Four strictly correlated electrons in a row of two model atoms

On a continuous line, the density ρ is a sum of normalized peaks, with weights 2 for exp(−2|x|) and 2 for exp(−|x − 3|). Pairs at distance d repel with w = 1/(d + 1). V is the least mean repulsion of any plan, a joint distribution of the four positions with density ρ.

Bounds on the repulsion are rounded outwards (lower ones down, upper ones up), but the terms of a sum to the nearest. Gaps come from the printed numbers.

Let N(x) be the mean number to the left of x. For falling, convex w, Seidl's plan is optimal (Colombo, De Pascale and Di Marino): draw t uniformly from (0, 1), and put the electrons where N(x) = t, t + 1, t + 2 and t + 3. It keeps the count in every interval as steady as whole numbers allow. Here the electrons' territories meet at x = −0.02, 1.00 and 3.00.

To bound its energy, cut t into K equal slices. Since w is convex, a pair's mean repulsion in a slice is at least w at its mean distance (Jensen), and at most the chord of w there, drawn across all distances that the positions' ranges allow (w at the least, if they are unbounded). For K = 5, with the chords from unrounded positions:
t | ranges of the positions | mean positions | repulsion ≥ | ≤
0 to 0.2 | −∞ to −0.86, −0.02 to 0.08, 1.00 to 1.58, 3.00 to 3.23 | −1.413, 0.026, 1.280, 3.110 | 0.4100 + 0.2708 + 0.1811 + 0.4437 + 0.2449 + 0.3534 ≥ 1.903 | 2.161
0.2 to 0.4 | −0.86 to −0.50, 0.08 to 0.21, 1.58 to 2.12, 3.23 to 3.51 | −0.66, 0.14, 1.86, 3.36 | 0.5556 + 0.2841 + 0.1992 + 0.3676 + 0.2370 + 0.4000 ≥ 2.043 | 2.077
0.4 to 0.6 | −0.50 to −0.29, 0.21 to 0.37, 2.12 to 2.50, 3.51 to 3.92 | −0.385, 0.287, 2.320, 3.701 | 0.5981 + 0.2699 + 0.1966 + 0.3297 + 0.2266 + 0.4200 ≥ 2.040 | 2.066
0.6 to 0.8 | −0.29 to −0.14, 0.37 to 0.62, 2.50 to 2.78, 3.92 to 4.61 | −0.21, 0.49, 2.65, 4.22 | 0.5882 + 0.2591 + 0.1842 + 0.3165 + 0.2114 + 0.3891 ≥ 1.948 | 1.976
0.8 to 1 | −0.14 to −0.02, 0.62 to 1.00, 2.78 to 3.00, 4.61 to ∞ | −0.08, 0.79, 2.90, 5.61 | 0.5348 + 0.2513 + 0.1495 + 0.3215 + 0.1718 + 0.2695 ≥ 1.698 | 1.899

Averaging over the slices, with the last upper bound standing for V in gap/V:
K | V ≥ | V ≤ | gap/V | time
1 | 1.89 | 3.62 | 89% | 0.01 s
2 | 1.90 | 2.40 | 26% | 0.01 s
5 | 1.9264 | 2.0358 | 5.6% | 0.02 s
20 | 1.9347 | 1.9486 | 0.72% | 0.07 s
100 | 1.93607 | 1.93769 | 0.084% | 0.3 s
500 | 1.936230 | 1.936453 | 0.012% | 1 s

The dual certificate is the Kantorovich potential u, whose slope at x is the leftward force from the other electrons when one is at x. With u(−∞) = 0, uncertified and from unrounded positions:
x | ρ | N(x) | the others | u′ | u
−2 | 0.043 | 0.025 | 0.0, 1.1, 3.0 | 0.20 | 0.75
−1 | 0.29 | 0.154 | 0.1, 1.4, 3.2 | 0.36 | 1.02
0 | 2.0 | 1.050 | −1.6, 1.1, 3.1 | 0.13 | 1.44
2 | 0.40 | 2.350 | −0.6, 0.2, 3.4 | −0.03 | 1.18
3 | 1.0 | 2.998 | 0.0, 1.0, 9.0 | −0.15 | 1.15
4 | 0.37 | 3.632 | −0.3, 0.4, 2.6 | −0.25 | 0.90
5 | 0.14 | 3.865 | −0.1, 0.7, 2.9 | −0.16 | 0.69
6 | 0.050 | 3.950 | −0.1, 0.9, 3.0 | −0.11 | 0.56
7 | 0.018 | 3.982 | 0.0, 1.0, 3.0 | −0.08 | 0.47

Moving the peaks, with their shapes fixed (K = 200):
centres | V ≥ | V ≤
0, 1.5 | 2.44549 | 2.44624
0, 2.25 | 2.16260 | 2.16334
0, 4.5 | 1.63579 | 1.63636
0, 6 | 1.46074 | 1.46126